Ground-state energy of a 3:1 mixture of vortices with Z = 1 and 5 in 2 dimensions

Classical vortices of the species P and Q, with charges Z = 1 and 5, fill a plane in the proportions 3:1. The pair energy is −Z_i Z_j ln r. A rigid background of charge density −1 neutralizes them, so a formula unit takes the area 8. Bound E₀, the infimum of the energy per formula unit P₃Q over all periodic arrangements, with any cell.

Bounds are rounded outwards (lower ones down, upper ones up). Gaps and other differences come from the printed bounds.

Spread each charge over a disc of radius a. That can only lower the repulsions, and the smeared system's field energy is nonnegative. Undoing the self-energy and the change in the background's attraction leaves (Z²/2)(ln a − 1/4) − πZa²/4 per particle (Onsager, Lieb and Narnhofer). With one radius for all, the best area is ΣZ²/ΣZ = 28/8, so a = 1.056 and E₀ ≥ −9.75 (bounds use the unrounded a). It's better to let each cover just the background that it neutralizes, which gives Z²(½ ln a − 3/8):
species | a | bound per particle | number
P | 0.56419 | −0.661183 | 3
Q | 1.2616 | −6.470575 | 1
The sum is E₀ ≥ −8.45413.

Neutral crystals can coexist as thick slabs, and their energies add. The table gives Ewald energies per particle. It has the pure crystals and the best compounds tried (overall or for this composition), whose free parameters are tuned within a range.
formula | structure type | if unmixed | change | value, at most
P | triangular | – | – | −0.6605587
Q | triangular | – | – | −6.4549809
PQ | checkerboard | −3.5577698 | −0.0039 | −3.5616797
PQ₂ | double rows (b/a = 3.73) | −4.5235068 | −0.0023 | −4.5257826
PQ₂ | snub square | −4.5235068 | −0.0014 | −4.5248906
P₂Q | double rows (b/a = 2.43) | −2.5920328 | 0.0037 | −2.5883806
P₃Q | centred kagome | −2.1091643 | 0.085 | −2.0246090
The lowest combination with the right composition is 2 P + PQ, with E ≤ −8.44447. Here PQ is p4mm with a = 2.449, P at (0, 0), Q at (1/2, 1/2). This state is 0.00966 above the better smearing bound. Overlaps account (from unrounded values) for 1.6% (P–P), 8.9% (P–Q) and 2.4% (Q–Q), and field energy for the rest.

More generally, replace each pair energy by a smooth h_ij(r) that is no larger. If the matrix of Fourier transforms ĥ_ij(k) is positive semidefinite, the sum of h over all pairs and self-pairs is a sum of squares over k, so keeping k = 0 alone gives E₀ ≥ [Σ n_i n_j ∫(h_ij − v_ij)/8 − Σ n_i h_ii(0)]/2, where n = 3, 1 and v_ij is the true pair energy. A semidefinite program takes h_ij as a Gaussian-smoothed pair energy plus a polynomial in r² times a Gaussian, and interval arithmetic verifies it. Its dual is the relaxed optimum, a set of neighbour shells (uncertified, and counted only above 0.02 neighbours) that no crystal need have. The uniform discs aren't among these functions, which is why a low degree can do worse. The table has the nearest shell of each kind of pair. Gaps are relative to ΣZ² = 28, the coupling of a formula unit.
method | P around P | Q around P | Q around Q | lower bound | gap | seconds (per Gaussian width)
one radius | – | – | – | −9.75 | 4.7% | –
own radii | – | – | – | −8.45413 | 0.035% | –
degree 3 | 7.38 at 1.14 | 2.03 at 2.29 | – | −8.558 | 0.41% | 0.6
degree 7 | 2.49 at 1.06 | 2.5 at 1.76 | 2.2 at 2.47 | −8.45086 | 0.023% | 1.2
degree 15 | 2.77 at 1.07 | 2.27 at 1.75 | 2.23 at 2.44 | −8.44722 | 0.0098% | 1.3
degree 25 | 2.82 at 1.07 | 2.25 at 1.75 | 2.25 at 2.44 | −8.44699 | 0.0090% | 4.3
So −8.44699 ≤ E₀ ≤ −8.44447. For comparison, P has 6 P around P at 1.07; PQ has 4 P around P at 2.45, 4 Q around P at 1.73 and 4 Q around Q at 2.45.

Do the species mix? For one species with Z = 1 at density 1, the same method proves an energy ε of at least −0.6605588 per particle. By scaling, a fully separated state, whatever its crystals, has E ≥ Σ n Z²(ε + ¼ ln Z) ≥ −8.43666, and the pure crystals above give E ≤ −8.43665. The combination above is lower, so mixing saves between 0.00781 and 0.01034 per formula unit.